Partition function of an Ising spin glass on the Petersen graph

Spins σ = ±1 on sites a to j have H = −ΣJσσ′ over 15 bonds.
J = 1: ab, bg, cd, de, di, ej, fh, gi
J = −1: ae, af, bc, ch, fi, gj, hj
Bound ln Z at kT = 2.

Bounds are rounded outwards (lower ones down, upper ones up), and the gaps between them come from the printed numbers.

As a trial state, keep only the tree ab, af, bg, cd, ch, ej, fi, gj, hj. Correlations multiply along it, with t = tanh(1/2) = 0.4621, so the other bonds' J⟨σσ⟩ are: ae via bgj, t⁴; bc via gjh, t⁴; de via chj, t⁴; di via chjgbaf, −t⁸; fh via abgj, −t⁵; gi via baf, t⁴. Gibbs–Bogoliubov adds (4t⁴ − t⁵ − t⁸)/T to 10 ln 2 + 9 ln cosh(1/2), so ln Z ≥ 8.092. Retuning the tree's correlations gives 8.128, with bg moving most, to 0.61.

If a random tree contains each bond with probability ρ, then H is the mean of tree models with couplings J/ρ, and convexity bounds ln Z from above. With the two trees
af, bg, cd, de, di, ej, fh, fi, gj
ab, ae, bc, bg, ch, di, fh, gi, hj
equally likely, ln Z ≤ 10 ln 2 + 6 ln cosh(1) + 3 ln cosh(1/2) ≤ 9.895. Over all 2,000 spanning trees, ρ is the effective resistance: 3/5 on every bond. That gives 9.751.

Any n sites can hold Σρ ≤ n − 1, and within that limit the best ρ evens out |J|/ρ. The densest part is the whole graph, with Σ|J| = 15 for nine tree bonds. So ln Z ≤ 10 ln 2 + 9 ln cosh(5/6) ≤ 9.751, whatever the signs.

Splitting Z by the relative signs of some spins merges them into one, which feels the sum of their fields. Each line bounds one branch's ln Z with its own best ρ, after any constant ΣJσσ′/T among the merged spins.
a = c: field d − e − f − h; 9 ln 2 + 7 ln cosh(6/7) + ln cosh(1/2) ≤ 8.6656
a = −c: field 2b − d − e − f + h; 9 ln 2 + ln cosh(1) + 7 ln cosh(13/14) ≤ 9.3356
a = c = i: field 2d − e − 2f + g − h; 8 ln 2 + 6 ln cosh(1) + ln cosh(1/2) ≤ 8.268
a = c = −i: field −e − g − h; 8 ln 2 + 4 ln cosh(3/4) + 3 ln cosh(1/2) ≤ 6.939
a = −c = i: field 2b − e − 2f + g + h; 8 ln 2 + 6 ln cosh(1) + ln cosh(1/2) ≤ 8.268
a = −c = −i: field 2b − 2d − e − g + h; 8 ln 2 + 6 ln cosh(1) + ln cosh(1/2) ≤ 8.268
a = c = i = j: field 2d − 2f − 2h; 7 ln 2 + 2 ln cosh(5/4) + ln cosh(1) + 2 ln cosh(1/2) ≤ 6.798
a = c = i = −j: field 2d − 2e − 2f + 2g; 7 ln 2 + 2 ln cosh(5/4) + 2 ln cosh(1) + 2 ln cosh(1/2) ≤ 7.232
a = c = −i = j: field −2g − 2h; 7 ln 2 + 2 ln cosh(1) + 3 ln cosh(1/2) ≤ 6.080
a = c = −i = −j: field −2e; 7 ln 2 + ln cosh(1) + 3 ln cosh(1/2) ≤ 5.647
a = −c = i = j: field 2b − 2f; 7 ln 2 + 2 ln cosh(1) + 3 ln cosh(1/2) ≤ 6.080
a = −c = i = −j: field 2b − 2e − 2f + 2g + 2h; 7 ln 2 + 4 ln cosh(5/4) + ln cosh(1) + ln cosh(1/2) ≤ 7.949
a = −c = −i = j: field 2b − 2d − 2g; 7 ln 2 + 2 ln cosh(5/4) + ln cosh(1) + 2 ln cosh(1/2) ≤ 6.798
a = −c = −i = −j: field 2b − 2d − 2e + 2h; 7 ln 2 + 2 ln cosh(5/4) + 2 ln cosh(1) + 2 ln cosh(1/2) ≤ 7.232
The table sums Z over these branches and those of further splits, giving each its own retuned tree for the lower bound. The spins are picked greedily for the upper bound, in an untimed search. Gaps are relative to ln Z − 10 ln 2, which by enumeration is 1.781.
spins merged | ln Z ≥ | ln Z ≤ | gap | time
ac | 8.377 | 9.749 | 77% | 0.09 s
aci | 8.554 | 9.452 | 50% | 0.1 s
acij | 8.688 | 9.054 | 21% | 0.1 s
acijf | 8.699 | 8.887 | 11% | 0.2 s
acijfd | 8.706 | 8.788 | 4.6% | 0.2 s
acijfdb | 8.712 | 8.713 | 0.056% | 0.1 s

Of twelve rings of 5 bonds, abchf, aedif, aejhf, bcdig, dejgi and fhjgi are frustrated; of ten rings of 6 bonds, abcdif, abgide, abgjhf, aedchf, bchfig and cdigjh are frustrated. Enumeration gives the levels −11 (×4), −9 (×16), −7 (×40), −5 (×92), … and ln Z = 8.712. Bethe's choice ρ = 1 gives 8.733, which the bounds already show to be too high. At other temperatures, without branching, ln Z is bounded as follows.
T | tree ≥ | exact | reweighted ≤
8 | 7.00 | 7.05 | 7.13
4 | 7.21 | 7.39 | 7.70
1 | 12.58 | 12.97 | 16.01
1/2 | 23.40 | 23.46 | 30.71